Gap of an XYZ ferromagnet at its factorizing field on the honeycomb lattice

Spins ½ sit on the honeycomb lattice (each site has 3 neighbours). H sums a term h over the bonds: P + 2Q, where P projects on |↑↑⟩ − 3|↓↓⟩ and Q on the singlet. Bound the least nonzero level Δ in the limit of large tori.

All bounds are rounded outwards (lower ones down, upper ones up). The percentage width comes from the printed bounds.

In Pauli matrices, h = 3/4 − (13/20)XX′ − (7/20)YY′ − (1/4)ZZ′ − (1/5)(Z + Z′). The two uniform products of |↑⟩ ± (√3/3)|↓⟩ have zero energy, and overlap by 1/2 per site.

Upper bounds. Call one ground state's spin 0 and the orthogonal spin 1. Then h gives 01 the energy 13/10 and 11 the energy 2/5, with amplitude −7/10 for 01 ↔ 10 and −√3/5 for 01 ↔ 11. Waves of a few flips become orthogonal to both ground states on large tori. One flip spread evenly over all sites costs 3 × 3/5 = 9/5. The normalized uniform waves of one flip and two on bonds have the matrix [[9/5,−3√2/5], [−3√2/5,28/5]], whose lowest level gives Δ ≤ 1.62. Bloch waves of all configurations within 1, 2, 3, 4 moves of one flip (5, 17, 66, 263 per cell, 0.08 s) give 1.62, 1.58, 1.56, 1.55, and 89.3% of the best one's weight is on single flips. Allowing up to 5 moves gains nothing in the first 3 digits.

Lower bounds come from H² ≥ γH. In H², products of disjoint bonds are ≥ 0, and adjacent ones obey {h,h′} ≥ −c(h + h′), with c set by the worse parity sector of three spins:
on ↓↑↑, ↑↓↑, ↑↑↓, ↓↓↓: h + h′ = [[11,−10,0,−3], [−10,20,−10,0], [0,−10,11,−3], [−3,0,−3,18]]/10, {h,h′} = [[20,−110,109,−57], [−110,200,−110,60], [109,−110,20,−57], [−57,60,−57,162]]/100, c = 89/110
Also h ≤ h² ≤ 2h. So each bond is left with γ = 1 − 4 × 89/110 ≈ −2.2, which proves nothing.

Knabe's argument squares the star of bonds at each site, which counts each adjacent pair once and each h² twice. The star of 3 has gap ≥ 0.647 (a root of 25x³ − 200x² + 434x − 204). Then each bond is left with γ = 0.647 + 0.647 − 2 ≈ −0.71, which proves nothing.
The hexagons of bonds have gap ≥ 0.748. Square each instead, correct the count of h², and pay c for the adjacent pairs left over. Then each bond is left with γ = 2 × 0.748 − 2 ≈ −0.50, which proves nothing.

A semidefinite program instead splits H² − γH, sharing out its nearby products and each P and Q among clusters so that every cluster's operator is ≥ 0:
clusters added | shapes so far | unknown weights | Δ ≥ | seconds
three connected sites | 1 | 2 | fails (≈ −1.3) | 0.01
a site with its neighbours and all their mutual bonds | 2 | 5 | 0.133 | 0.03
loops of 6 sites | 3 | 10 | 0.477 | 0.06
all connected sets of 4 | 5 | 22 | 0.477 | 0.08
all connected sets of 5 | 9 | 66 | 0.557 | 0.1
Without the products of disjoint bonds, the last row would give 0.148.

So 0.557 ≤ Δ ≤ 1.55, a width of 64% of the upper bound.